Weighted Anderson clusters for a spin-½ Heisenberg strip with four sites, one triangle and one pentagon per cell

Each cell n ∈ ℤ has spins aₙ, bₙ, cₙ and dₙ of length ½ (ħ = 1), and

H = Σₙ [aₙ·bₙ − aₙ·cₙ − aₙ·dₙ − bₙ·aₙ₊₁ − cₙ·dₙ − dₙ·bₙ₊₁].

Bound the ground-state energy per cell, e, by sharing each coupling among its copies in a finite cluster, equally and then optimally.

Gaps and percentage ranges come from the printed, rounded bounds, and the ranges are rounded outwards (lower ends down, upper ends up).

If the translates of K add up to H, then e is at least K's lowest level. All bounds are verified and rounded outwards. On the consecutive sites a₁, b₁, c₁, d₁, a₂, b₂ (written a₁…b₂), equal shares give

K = (1/2) (a₁·b₁ + a₂·b₂) − a₁·c₁ − a₁·d₁ − b₁·a₂ − c₁·d₁ − d₁·b₂.

The sectors of K begin at −0.895 for total spin 0 (5 multiplets), −1.701 for 1 (9), −1.406 for 2 (5) and −1 for 3 (1). So e ≥ −1.701.

The lowest multiplet has ⟨a₁·b₁⟩ = −0.49 and ⟨a₂·b₂⟩ = −0.55. To first order, moving part of a positive coupling to a copy with a higher mean raises the level. Optimizing and rounding gives

K = 0.6 a₁·b₁ + 0.4 a₂·b₂ − a₁·c₁ − a₁·d₁ − b₁·a₂ − c₁·d₁ − d₁·b₂.

The sectors of K begin at −0.952 for total spin 0, −1.6972 for 1, −1.407 for 2 and −1 for 3. So e ≥ −1.698.

Matrix-product states of bond dimension χ give e ≤ −1.614 (χ = 2), −1.636 (χ = 4), −1.641 (χ = 8), −1.643 (χ = 16) and −1.644 (χ = 32 to 48). For 12 of the 30 clusters tried, picked by their results, the table has the lower bound with equal shares, that level's total spin, and the bound with optimized shares. A gap is the distance to −1.644 as a fraction of |e| ≈ 1.644.

cluster | spins | states | equal shares | total spin | gap | optimized | gap | time
a₁…b₂ | 6 | 64 | −1.701 | 1 | 3.5% | −1.698 | 3.3% | 0.02 s
d₁…b₃ | 7 | 128 | −1.711 | ½ | 4.1% | −1.697 | 3.2% | 0.03 s
a₁…d₂ | 8 | 256 | −1.700 | 0 | 3.4% | −1.697 | 3.2% | 0.09 s
d₁…d₃ | 9 | 512 | −1.681 | ½ | 2.3% | −1.681 | 2.3% | 0.09 s
a₁…b₃ | 10 | 1024 | −1.698 | 0 | 3.3% | −1.682 | 2.3% | 0.3 s
b₁…c₃ | 10 | 1024 | −1.697 | 0 | 3.2% | −1.683 | 2.4% | 0.1 s
c₁…d₃ | 10 | 1024 | −1.673 | 1 | 1.8% | −1.671 | 1.6% | 0.1 s
d₁…a₄ | 10 | 1024 | −1.690 | 0 | 2.8% | −1.681 | 2.3% | 0.1 s
b₁…d₃ | 11 | 2048 | −1.679 | ½ | 2.1% | −1.671 | 1.6% | 0.2 s
a₁…d₃ | 12 | 4096 | −1.671 | 1 | 1.6% | −1.664 | 1.2% | 0.5 s
d₁…d₄ | 13 | 8192 | −1.668 | ½ | 1.5% | −1.664 | 1.2% | 0.9 s
c₁…d₄ | 14 | 16384 | −1.667 | 0 | 1.4% | −1.664 | 1.2% | 5 s

So −1.664 ≤ e ≤ −1.644. The lower bound comes from the row d₁…d₄, whose shares are listed below. Optimized, a₁…d₃ already beats the −1.667 of 14 spins with equal shares. The cluster b₁…c₃, which cuts a₁·b₁, a₁·c₁, a₁·d₁, d₀·b₁ on the left and a₃·d₃, b₃·a₄, c₃·d₃ on the right, leaves an optimized gap of 0.039, which is 1.4 times the 0.027 of c₁…d₃, which cuts a₁·c₁, a₁·d₁, b₁·a₂ on the left and b₃·a₄, d₃·b₄ on the right. On c₁…d₃ optimizing gains 0.002. With the rest kept equal, reweighting aₙ·bₙ alone recovers under 0.1% of the unrounded gain; aₙ·cₙ, aₙ·dₙ, cₙ·dₙ and dₙ·bₙ₊₁ alone, 86% (separate gains need not add up).

On d₁…d₄, the rounded shares below, listed from left to right, prove e ≥ −1.664. At the optimum, some state of the lowest level gives all copies of a term one mean. The means are uncertified.

term | copies' means at equal shares | new shares | common mean at the optimum | trial state
aₙ·bₙ | −0.51, −0.47, −0.51 | 0.11, 0.58, 0.31 | −0.493 | −0.489
aₙ·cₙ | 0.23, 0.24, 0.23 | −0.09, −0.59, −0.32 | 0.236 | 0.235
aₙ·dₙ | 0.23, 0.24, 0.23 | −0.09, −0.59, −0.32 | 0.235 | 0.233
bₙ·aₙ₊₁ | 0.22, 0.22 | −0.41, −0.59 | 0.216 | 0.208
cₙ·dₙ | 0.25, 0.25, 0.25 | −0.91, −0.22, 0.13 | 0.249 | 0.249
dₙ·bₙ₊₁ | 0.24, 0.24, 0.23 | −0.04, −0.62, −0.34 | 0.234 | 0.230

The classical energy is −1.5, so fluctuations deepen it by 9.6 to 11.0%. Linear spin-wave theory gives −1.6059, above [−1.664, −1.644].

With coupling J on aₙ·cₙ, aₙ·dₙ, bₙ·aₙ₊₁, cₙ·dₙ and dₙ·bₙ₊₁, the cluster a₁…b₂ has these rounded best shares. The upper bounds use χ ≤ 16.

J | equal-share bound | shares of aₙ·bₙ | e ≥ | e ≤
−0.25 | −0.894 | 0.6, 0.4 | −0.892 | −0.877
−0.5 | −1.134 | 0.6, 0.4 | −1.130 | −1.097
−1.5 | −2.303 | 0.625, 0.375 | −2.300 | −2.234
−2 | −2.916 | 0.6, 0.4 | −2.913 | −2.840